A ring of 23 squares around 1/10 of a flux quantum

· · · · · A
B C D E F G
H ○ ○ ○ I J
K ○ L M N O
P ○ Q R S ·
T U V W · ·

A flux f = 1/10 threads the hole ○, and the lettered unit squares are field-free, with Neumann walls. Bound the lowest eigenvalue λ₁ of the continuum magnetic Laplacian.

Bounds, including those on the difference between two levels, are rounded outwards (lower ones down, upper ones up). Gaps and that difference come from the printed bounds.

For an upper bound, let ψ have constant modulus, and let its phase change only across the strips from the hole to the outside: C, D, E, H, K, P and U of length 1; IJ of length 2; LQV, MRW and QRS of length 3; LMNO of length 4. They cross at right angles in L, M, Q and R, and add like resistors, to Σ1/length = 35/4, so λ₁ ≤ (π/5)²/(23×35/4) ≤ 0.00197.

From below, split ψ into its means on the squares and a remainder, which costs at least π². That gives 1/λ₁ ≤ 1/a + 1/π², where a is the lowest level of the squares' graph Laplacian, with the phase π/5 on TU. Less 0.00131, that matrix has these Gaussian pivots:

square | neighbours | diagonal | pivot
A | G | 0.99869 | 0.999
B | C H | 1.99869 | 1.999
C | B D | 1.99869 | 1.498
D | C E | 1.99869 | 1.331
E | D F | 1.99869 | 1.248
F | E G I | 2.99869 | 2.197
G | A F J | 2.99869 | 1.542
H | B K | 1.99869 | 1.173
I | F J N | 2.99869 | 2.397
J | G I O | 2.99869 | 1.641
K | H P | 1.99869 | 1.135
L | M Q | 1.99869 | 1.999
M | L N R | 2.99869 | 2.498
N | I M O S | 3.99869 | 2.997
O | J N | 1.99869 | 0.791
P | K T | 1.99869 | 1.107
Q | L R V | 2.99869 | 2.375
R | M Q S W | 3.99869 | 2.849
S | N R | 1.99869 | 0.812
T | P U | 1.99869 | 1.087
U | T V | 1.99869 | 1.079
V | Q U W | 2.99869 | 1.393
W | R V | 1.99869 | 1.3×10⁻⁶

All 23 are positive, so a > 0.00131 and λ₁ ≥ 0.00130. On Crouzeix–Raviart triangles of diameter h:

h | edges | Liu's bound | linear Ritz | gap/Ritz | time
1 | 156 | 0.00140 | 0.00165 | 15% | 30 ms
1/2 | 588 | 0.001469 | 0.001564 | 6.1% | 60 ms
1/4 | 2280 | 0.001495 | 0.001533 | 2.5% | 0.1 s
1/8 | 8976 | 0.001505 | 0.001521 | 1.1% | 0.4 s

Given Liu's bound on a higher level, Lehmann–Goerisch with quartic elements encloses two.

f | graph bound | given | λ₁ | λ₂ | strips' bound
1/10 | 0.00130 | λ₃ ≥ 0.205 | 0.001513 to 0.001514 | 0.1325 to 0.1327 | 4π²/20125 ≤ 0.00197
1/5 | 0.00515 | λ₃ ≥ 0.233 | 0.005959 to 0.005960 | 0.1099 to 0.1100 | 16π²/20125 ≤ 0.00785
3/10 | 0.0111 | λ₃ ≥ 0.263 | 0.01294 to 0.01295 | 0.08859 to 0.08861 | 36π²/20125 ≤ 0.0177
2/5 | 0.0183 | λ₃ ≥ 0.289 | 0.02112 to 0.02113 | 0.07147 to 0.07149 | 64π²/20125 ≤ 0.0314
9/20 | 0.0212 | λ₃ ≥ 0.298 | 0.02439 to 0.02440 | 0.06594 to 0.06596 | 81π²/20125 ≤ 0.0398
1/2 | 0.0224 | λ₃ ≥ 0.301 | 0.02570 to 0.02571 | 0.06387 to 0.06388 | 4π²/805 ≤ 0.0491

At f = 1/2 they avoid crossing by 0.0381 to 0.0382, and the lower quartic state has these probabilities, in percent and uncertified:

   ·    ·    ·    ·    ·  6.3
 0.2  0.8  2.1  3.8  5.4  6.2
<0.1    ○    ○    ○  6.0  6.3
 0.3    ○  6.3  6.4  6.5  6.6
 1.2    ○  5.9  6.2  6.5    ·
 2.3  3.6  5.2  5.9    ·    ·